The magnetization curve of the spin-1 XXZ comb with single-ion anisotropy

Each cell n ∈ ℤ has spins aₙ and bₙ of length 1 (ħ = 1), and

H = H₀ − h Sᶻ_total, with H₀ = Σₙ [aˣₙaˣₙ₊₁ + aʸₙaʸₙ₊₁ + 3 (aᶻₙaᶻₙ₊₁ + aᶻₙbᶻₙ) + aˣₙbˣₙ + aʸₙbʸₙ + (aᶻₙ)² + (bᶻₙ)²].

Bound M, the ground state's Sᶻ per cell, for h ≥ 0.

Bounds on energies, M and h are rounded outwards (lower ones down, upper ones up). Widths come from the printed bounds.

Let e(h) be the ground-state energy per cell. At h = 4, the translates of

K = aˣ₁aˣ₂ + aʸ₁aʸ₂ + 3 aᶻ₁aᶻ₂ + aˣ₁bˣ₁ + aʸ₁bʸ₁ + 3 aᶻ₁bᶻ₁ + 1.5 (aᶻ₁)² − 0.5 (aᶻ₂)² + (bᶻ₁)² − 3.5 aᶻ₁ − 0.5 aᶻ₂ − 4 bᶻ₁

add up to H. The lowest sectors of K begin at −3.448 for total Sᶻ = −1 (6 states), −5.645 for 0 (7), −5.927 for 1 (6) and −4.602 for 2 (3). So e(4) ≥ −5.927.

Below, L ≤ e comes in the same way from clusters of up to seven spins, with optimized weights. These are separate certificates, which are not printed, and L(4) = −5.299 improves on the bound from K. A matrix-product state with ⟨H₀⟩ ≤ ε and magnetization m (both rounded safely) gives e ≤ U = ε − hm, rounded up. Reversing all spins shows that M ≥ 0 for h > 0. A ground state at h is a trial state at h′, so (h′ − h)M ≤ U(h) − L(h′), and the best h′ on each side gives the last column. A cluster certificate proves M = 2 for h > 12.124.

h | ε | m | U | L | proved M
0 | −4.2225 | 0 | −4.2225 | −4.2249 | within ±0.0036
1 | −4.2225 | 0 | −4.2225 | −4.2261 | 0 to 0.058
2 | −3.261 | 0.5 | −4.261 | −4.28 | 0.03 to 0.52
3 | −3.261 | 0.5 | −4.761 | −4.778 | 0.481 to 0.538
4 | −3.261 | 0.5 | −5.261 | −5.299 | 0.49 to 1.02
5 | −1.2273 | 1 | −6.2273 | −6.28 | 0.92 to 1.06
6 | −1.2273 | 1 | −7.2273 | −7.292 | 0.96 to 1.11
7 | −1.2273 | 1 | −8.2273 | −8.336 | 0.97 to 1.39
8 | 1.6222 | 1.3925 | −9.5178 | −9.608 | 1.18 to 1.56
9 | 2.7638 | 1.5274 | −10.9828 | −11.082 | 1.37 to 1.64
10 | 3.6213 | 1.6178 | −12.5567 | −12.621 | 1.47 to 1.73
11 | 4.6358 | 1.7142 | −14.2204 | −14.283 | 1.59 to 1.82
12 | 6.7323 | 1.895 | −16.0077 | −16.031 | 1.72 to 1.993
13 | 8 | 2 | −18 | −18 | 2

The trial energy −4.2225 exceeds L(1) by at most 0.0036, so M ≤ 0.0036/(1 − h) below 1. For 0 < h ≤ 0.75, this keeps M within 0 to 0.015. The trial state at h = 0 has, averaged over n, ⟨aˣₙaˣₙ₊₁ + aʸₙaʸₙ₊₁⟩ = −0.159, ⟨aᶻₙaᶻₙ₊₁⟩ = −0.939, ⟨aˣₙbˣₙ + aʸₙbʸₙ⟩ = −0.292, ⟨aᶻₙbᶻₙ⟩ = −0.966, ⟨(aᶻₙ)²⟩ = 0.967 and ⟨(bᶻₙ)²⟩ = 0.979.

The trial energy −3.261 − 0.5h exceeds L(2) by at most 0.019 and L(4) by at most 0.038, so 0.5 − 0.019/(h − 2) ≤ M ≤ 0.5 + 0.038/(4 − h) in between. For 2.5 ≤ h ≤ 3.5, this keeps M within 0.46 to 0.58, where 1/2 is 1/4 of saturation. The trial state at h = 2 has, averaged over n, ⟨aᶻₙ⟩ = −0.003, ⟨bᶻₙ⟩ = 0.503, ⟨aˣₙaˣₙ₊₁ + aʸₙaʸₙ₊₁⟩ = −0.215, ⟨aᶻₙaᶻₙ₊₁⟩ = −0.916, ⟨aˣₙbˣₙ + aʸₙbʸₙ⟩ = −0.321, ⟨aᶻₙbᶻₙ⟩ = −0.478, ⟨(aᶻₙ)²⟩ = 0.953 and ⟨(bᶻₙ)²⟩ = 0.504.

The trial states stay at m ≈ 1 (1/2 of saturation) from h = 5 to 7, but with U − L up to 0.1087 there, M is held only loosely. The trial state at h = 5 has, averaged over n, ⟨aᶻₙ⟩ = 0.013, ⟨bᶻₙ⟩ = 0.987, ⟨aˣₙaˣₙ₊₁ + aʸₙaʸₙ₊₁⟩ = −0.322, ⟨aᶻₙaᶻₙ₊₁⟩ = −0.899, ⟨aˣₙbˣₙ + aʸₙbʸₙ⟩ = −0.163, ⟨aᶻₙbᶻₙ⟩ = 0.010, ⟨(aᶻₙ)²⟩ = 0.939 and ⟨(bᶻₙ)²⟩ = 0.987.

At h = 3, the rows 2 and 4 give (−4.28 + 4.761)/1 ≤ M ≤ (−4.761 + 5.299)/1. That interval depends on the cluster (a run of sites in the order a₁, b₁, a₂, …) as follows. The row a₁b₁a₂ beats the −5.927 of K on the same cluster, because K has simple weights in place of the optimal ones.

best of up to three clusters of each length, by the sum of both L | L(2) | L(4) | M(3) | width, as a part of saturation | time
a₁b₁a₂ | −4.595 | −5.912 | 0.16 to 1.16 | 50% | 0.07 s
a₁…b₂ | −4.575 | −5.852 | 0.18 to 1.10 | 46% | 0.07 s
a₁…a₃ | −4.307 | −5.346 | 0.45 to 0.59 | 7.0% | 0.4 s
a₁…b₃ | −4.3 | −5.334 | 0.46 to 0.58 | 6.0% | 1 s
first table (up to 7 spins) | −4.28 | −5.299 | 0.481 to 0.538 | 2.9% | 3 s

The rounded table can't prove an exactly flat plateau, but it limits how wide one can be. A state of magnetization M has ⟨H₀⟩ ≥ L + hM for every row of the first table. To be a ground state it must lie at or below every trial energy, which is possible only between the fields listed here for chosen values of M.

M | ⟨H₀⟩ ≥ | lowest h | highest h
0 | −4.2249 | 0 | (−3.261 + 4.2249)/0.5 ≤ 1.93
1/2 | −3.278 | (−3.278 + 4.2225)/0.5 ≥ 1.88 | (−1.2273 + 3.278)/(1 − 0.5) ≤ 4.11
1 | −1.28 | (−1.28 + 3.261)/(1 − 0.5) ≥ 3.96 | (1.6222 + 1.28)/(1.3925 − 1) ≤ 7.40